Casimir inequalities for the spin-3/2 Heisenberg trimerized chain

Each cell n ∈ ℤ has spins aₙ, bₙ and cₙ of length 3/2 (ħ = 1), and

H = Σₙ [−aₙ·bₙ − bₙ·cₙ + 2 cₙ·aₙ₊₁].

Bound the ground-state energy per cell, e, in exact rationals by adding angular momenta.

Bounds and percentage ranges are rounded outwards (lower ends down, upper ends up). The gap and percentages come from the printed bounds.

Averaged over n, let x = ⟨aₙ·bₙ + bₙ·cₙ⟩/2 and y = ⟨cₙ·aₙ₊₁⟩, so that e = −2x + 2y. A block here is two groups of spins, with one coupling inside each and one between them. The pairs in a group of total length A add up to [A(A + 1) − Σs(s + 1)]/2, and groups of lengths A ≥ B have a scalar product in [−B(A + 1), AB]. A block's lowest level, averaged over its images under the lattice's symmetries, is a linear inequality on the means, and a linear program combines these.

Single bonds give x ≤ 9/4 and y ≥ −15/4, so e ≥ −9/2 − 15/2 = −12. Such blocks of three, four, five or six gain nothing in x and y alone.

All two-group blocks of up to six among seven consecutive spins (ordered a₁, b₁, c₁, a₂, …), with 12 unknowns, stay at −12.

From above, take products of blocks in which two groups at full length are coupled to their least total spin. The projection theorem gives the moments, and a bond between blocks has their product. Periods of 1, 2 and 3 cells were searched.
- Single spins, repeated every two cells: point a₁, b₁, c₁ up and a₂, b₂, c₂ down. Then x = 9/4 and y = −9/4, so e ≤ −9.
- Pairs: nothing lower was found.
- Up to five spins, repeated every two cells: couple a₂ + b₂ (spin 3) with c₁ to total spin 3/2, pointing down, so that, for example, ⟨c₁·a₂⟩ = −3, ⟨aᶻ₂⟩ = −6/5 and ⟨cᶻ₁⟩ = 9/10; likewise a₃ + b₃ with c₂, pointing up. Then x = (2×9/4 + 2×27/25)/4 = 333/200 and y = −3, so e ≤ −933/100 = −9.33.

Numerically, locally translation-invariant density matrices on 6 spins certify e ≥ −10.773 (0.7 s for the best cluster tried), and a matrix-product state of bond dimension 32 certifies e ≤ −10.594 (2 s). The gap between the rational bounds −12 and −933/100 is 2.67, about 25% of |e| ≈ 10.594. By the numerical bounds, the rational lower bound's own error is 45 to 53% of that gap.

The matrix-product state has x = 1.999 and y = −3.298 (uncertified). Its excess over −12 is the sum of each inequality's slack times its multiplier:

inequality | slack | multiplier | product
x ≤ 9/4 | 0.251 | 2 | 0.502
y ≥ −15/4 | 0.452 | 2 | 0.904

These products, from the rounded means, add up to 1.406.